Frustrating spins 1/2 on a 10-site fragment of the face-centred cubic lattice

All 10 sites have spin s = 1/2. H = Σ J Sᵢ·Sⱼ over 15 bonds:
J = 2 on 1–5, 2–6, 4–8, 5–9, 6–10, 7–8
J = 1 on 3–8, 4–5, 6–7
J = x on 1–4, 2–7, 3–4, 3–7, 4–9, 7–10
As x rises from 0, bound the first point x* at which the ground state's total spin changes.

Bounds are rounded outwards (lower ones down, upper ones up), and the intercepts and slopes of the states' lines are rounded up. Percentages come from the printed bounds.

Write H = A + xB. For x ≤ 0, Lieb–Mattis applies to the sublattices {1,2,3,4,7,9,10} and {5,6,8}, of spins 7×1/2 = 7/2 and 3×1/2 = 3/2, so S = 2. Let E be the lowest energy with S = 2, and F that of the other 5 sectors. Certified diagonalization (<0.1 s) gives, at x = 0:
S | multiplets | energy ≥ | slope ⟨B⟩ ≤
0 | 42 | −6.015 | −0.051
1 | 90 | −6.281 | 0.767
2 | 75 | −6.411 | 1.176
3 | 35 | −3.372 | 1.357
4 | 9 | 0.017 | 1.324
5 | 1 | 3.749 | 1.501

Split B into solvable pieces, with S(…) summing spins:
  S₄·S(1,3,9) ≥ −(1/2)×(3/2 + 1) = −1.25; likewise S₇·S(2,3,10)
So B ≥ −2×1.25 = −2.5. By Weyl, F ≥ −6.281 − 2.5x while E's state at x = 0 gives E ≤ −6.41 + 1.176x, so x* ≥ 0.129/3.676 ≥ 0.0350.

E and F are concave, so they lie above their chords and below their states' lines ⟨A⟩ + x⟨B⟩. The spin holds while one of E's lines is under F's chords, and has changed once one of F's lines is under E's chords. A coarse scan first finds the spin changed at x = 0.5, so start there.
x = 0.5: E ≥ −5.866 with line −6.354 + 0.979x, and F ≥ −6.356 (S = 1) with line −5.693 − 1.322x.
  −6.41 + 1.176x minus F's chord is −0.129 at 0 and 0.534 at 0.5, so x* ≥ 0.5×0.129/0.663 ≥ 0.097.
  −5.693 − 1.322x minus E's chord is 0.718 at 0 and −0.488 at 0.5, so x* ≤ 0.5×0.718/1.206 ≤ 0.30.
x = 0.2: E ≥ −6.181 with line −6.403 + 1.114x, and F ≥ −6.141 (S = 1) with line −6.266 + 0.632x.
  [0, 0.2] is safe: at worst, at 0.2, −6.180 < −6.141.
  −6.403 + 1.114x minus F's chord is −0.0392 at 0.2 and 0.51 at 0.5, so x* ≥ 0.2 + 0.3×0.0392/0.5492 ≥ 0.221.
  −5.693 − 1.322x minus E's chord is 0.2236 at 0.2 and −0.488 at 0.5, so x* ≤ 0.2 + 0.3×0.2236/0.7116 ≤ 0.295.
x = 0.35: E ≥ −6.019 with line −6.387 + 1.055x, and F ≥ −6.165 (S = 1) with line −5.739 − 1.215x.
  −6.403 + 1.114x minus F's chord is −0.0392 at 0.2 and 0.1519 at 0.35, so x* ≥ 0.2 + 0.15×0.0392/0.1911 ≥ 0.230.
  −5.739 − 1.215x minus E's chord is 0.199 at 0.2 and −0.14525 at 0.35, so x* ≤ 0.2 + 0.15×0.199/0.34425 ≤ 0.287.
x = 0.25: E ≥ −6.126 with line −6.399 + 1.096x, and F ≥ −6.11 (S = 1) with line −6.258 + 0.594x.
  [0.2, 0.25] is safe: at worst, at 0.25, −6.125 < −6.110.
  −6.399 + 1.096x minus F's chord is −0.015 at 0.25 and 0.1496 at 0.35, so x* ≥ 0.25 + 0.1×0.015/0.1646 ≥ 0.259.
  −6.258 + 0.594x minus E's chord is 0.0165 at 0.25 and −0.0311 at 0.35, so x* ≤ 0.25 + 0.1×0.0165/0.0476 ≤ 0.285.
x = 0.3: E ≥ −6.0714 with line −6.394 + 1.0757x, and F ≥ −6.1054 (S = 1) with line −5.7688 − 1.1217x.
  −6.394 + 1.0757x minus F's chord is −0.015075 at 0.25 and 0.03411 at 0.3, so x* ≥ 0.25 + 0.05×0.015075/0.049185 ≥ 0.265.
  −6.258 + 0.594x minus E's chord is 0.0165 at 0.25 and −0.0084 at 0.3, so x* ≤ 0.25 + 0.05×0.0165/0.0249 ≤ 0.284.
x = 0.27: E ≥ −6.1038 with line −6.3974 + 1.0878x, and F ≥ −6.0981 (S = 1) with line −6.254 + 0.5778x.
  [0.25, 0.27] is safe: at worst, at 0.27, −6.103 < −6.099.
  −6.3974 + 1.0878x minus F's chord is −0.005594 at 0.27 and 0.03434 at 0.3, so x* ≥ 0.27 + 0.03×0.005594/0.039934 ≥ 0.2742.
  −6.254 + 0.5778x minus E's chord is 0.005806 at 0.27 and −0.00926 at 0.3, so x* ≤ 0.27 + 0.03×0.005806/0.015066 ≤ 0.2816.
x = 0.285: E ≥ −6.0875 with line −6.3957 + 1.0818x, and F ≥ −6.0937 (S = 0) with line −5.9568 − 0.4797x.
  −6.3974 + 1.0878x minus F's chord is −0.005594 at 0.27 and 0.006323 at 0.285, so x* ≥ 0.27 + 0.015×0.005594/0.011917 ≥ 0.2770.
  −5.9568 − 0.4797x minus E's chord is 0.017481 at 0.27 and −0.0060145 at 0.285, so x* ≤ 0.27 + 0.015×0.017481/0.0234955 ≤ 0.2812.

So 0.2770 ≤ x* ≤ 0.2812. The width is 1.5% of the lower end, and Weyl's bound reached 13% of that end. To first order in x, S = 1 would cross at (−6.281 + 6.411)/(1.176 − 0.767) ≈ 0.318. Classical spins start to cant near 0.400. Further diagonalization finds a ground state with S = 0 at x = 0.282; S = 1 at x = 0.5, 1, 1.5, 2, 3, 5 and 10.